Lowest level of a polyomino of 14 squares with repulsive and attractive walls

· · · · · A ·
· · · · · B ·
· · · · C D E
· · · · F G ·
· · · H I · ·
J K L M N · ·

In the union of these 14 unit squares, a particle has the energy ∫|∇ψ|² + ∮αψ², so that ∂ψ/∂n + αψ = 0 on the boundary. Here α = −0.5 along the left of J and the left of AB; and α = 3 on every other wall. Bound the lowest eigenvalue λ, in the continuum, and decide its sign. How does λ respond to a change of one wall?

Bounds are rounded outwards (lower ones down, upper ones up). Gaps come from the printed numbers.

A constant ψ gives λ ≤ (3×23 − 0.5×3)/14 = 135/28. Along a straight run of squares, the energy per unit probability is at least the lowest level of an interval with the same length and end coefficients.

direction | runs | length | α at the ends | level ≥
along x | A, B | 1 | −0.5, 3 | 0.536
along x | CDE | 3 | 3, 3 | 0.741
along x | FG, HI | 2 | 3, 3 | 1.421
along x | JKLMN | 5 | −0.5, 3 | −0.245
along y | ABDG, CFIN | 4 | 3, 3 | 0.455
along y | E, J, K, L | 1 | 3, 3 | 3.906
along y | HM | 2 | 3, 3 | 1.421

No square's two runs are cheaper than N's, so slicing gives λ ≥ 0.21.

From above, try a piecewise bilinear ψ with these corner values:

 ·  ·  ·  ·  ·  7  2  ·
 ·  ·  ·  ·  · 20  5  ·
 ·  ·  ·  ·  0  8  5  0
 ·  ·  ·  ·  2  6  3  0
 ·  ·  ·  0  1  2  1  ·
 0  0  0  0  1  0  ·  ·
 0  0  0  0  0  0  ·  ·

Summed over A to N, ∫|∇ψ|² = (1084 + 846 + 232 + 78 + 106 + 84 + 82 + 6 + 10 + 0 + 0 + 0 + 4 + 4)/6 = 1268/3 and ∫ψ² = (3118 + 3636 + 688 + 1128 + 196 + 312 + 364 + 12 + 40 + 0 + 0 + 0 + 4 + 4)/36 = 4751/18. The integral of ψ² is 1213/3 where α = −0.5 and 105 where α = 3. So λ ≤ 9639/4751 ≤ 2.029.

Hersch's method gives each shared edge its own number p, and adds p∫ψ² over that edge to the energy on one side and −p∫ψ² on the other, which changes nothing in total. Each square then separates into intervals with these Robin coefficients at their ends (α at walls), and λ is at least the lowest square's level. The table gives each interval's two coefficients and its ground state, with rounded constants and coordinates measured within the square, and adds up the exact levels, each rounded down.

square | x ends: ground state | y ends: ground state | level ≥
A | (−0.5, 3): sin(0.732(1−x) + 0.24) | (−0.3, 3): sin(0.958(1−y) + 0.31) | 0.536 + 0.918 = 1.454
B | (−0.5, 3): sin(0.732(1−x) + 0.24) | (0.7, 0.3): cos(0.945y − 0.64) | 0.536 + 0.892 = 1.428
C | (3, −1): sinh(0.781x + 0.27) | (0.5, 3): sin(1.45(1−y) + 0.45) | −0.610 + 2.107 = 1.497
D | (1, 1.6): cos(1.44x − 0.61) | (0.6, −0.7): cosh(0.733y + 1.2) | 2.082 − 0.538 = 1.544
E | (−1.6, 3): sinh(1.56(1−x) + 0.57) | (3, 3): sin(1.98y + 0.58) | −2.420 + 3.906 = 1.486
F | (3, 0.1): sin(1.25x + 0.40) | (1, −0.5): 1 + 1.00y | 1.573
G | (−0.1, 3): sin(1.12(1−x) + 0.36) | (3, −0.6): sin(0.574y + 0.19) | 1.262 + 0.330 = 1.592
H | (3, −1): sinh(0.781x + 0.27) | (0.5, 3): sin(1.45(1−y) + 0.45) | −0.610 + 2.107 = 1.497
I | (1, 3): sin(1.63(1−x) + 0.50) | (0.7, −1): cosh(1.05y + 0.80) | 2.642 − 1.103 = 1.539
J | (−0.5, −1.3): cosh(1.55x − 0.33) | (3, 3): sin(1.98y + 0.58) | −2.404 + 3.906 = 1.502
K | (1.3, −1.5): cosh(1.51x + 1.3) | (3, 3): sin(1.98y + 0.58) | −2.284 + 3.906 = 1.622
L | (1.5, −1.5): exp(1.5x) | (3, 3): sin(1.98y + 0.58) | −2.250 + 3.906 = 1.656
M | (1.5, 0): cos(0.988(1−x)) | (3, −0.5): sin(0.732y + 0.24) | 0.976 + 0.536 = 1.512
N | (0, 3): cos(1.19x) | (3, −0.7): sin(0.336y + 0.11) | 1.421 + 0.112 = 1.533

Hence λ ≥ 1.428, set by B. Subdividing tightens this. Each row below uses the optimal p on its grid for the lower bound, and Rayleigh–Ritz with piecewise biquadratic functions for the upper one. The best trial state's kinetic energy is 1.51. Graded parts grow as 1:3:5:… from both ends.

parts per side | numbers p | functions | lower | upper | gap/kinetic energy | time
1 | 15 | 83 | 1.470 | 1.642 | 11% | 6 ms
2 equal | 86 | 277 | 1.531 | 1.615 | 5.6% | 10 ms
4 graded | 396 | 1001 | 1.576 | 1.600 | 1.6% | 30 ms
8 graded | 1688 | 3793 | 1.5905 | 1.5966 | 0.40% | 0.1 s
16 graded | 6960 | 14753 | 1.5945 | 1.5962 | 0.11% | 0.6 s

The attraction is too weak to pull λ below zero, which slicing is the first to prove.

With a single wall changed, the same two methods give these enclosures of λ, for seven of the 16 walls.

wall | α | lower | upper
left of AB | −0.5 → 0 | 2.040 | 2.043
left of J | −0.5 → 0 | 1.593 | 1.597
bottom of JKLMN | 3 → 0 | 1.137 | 1.138
bottom of G | 3 → 0 | 1.541 | 1.544
right of G | 3 → 0 | 1.515 | 1.519
top of E | 3 → 0 | 1.515 | 1.519
top of JKL | 3 → 0 | 1.201 | 1.202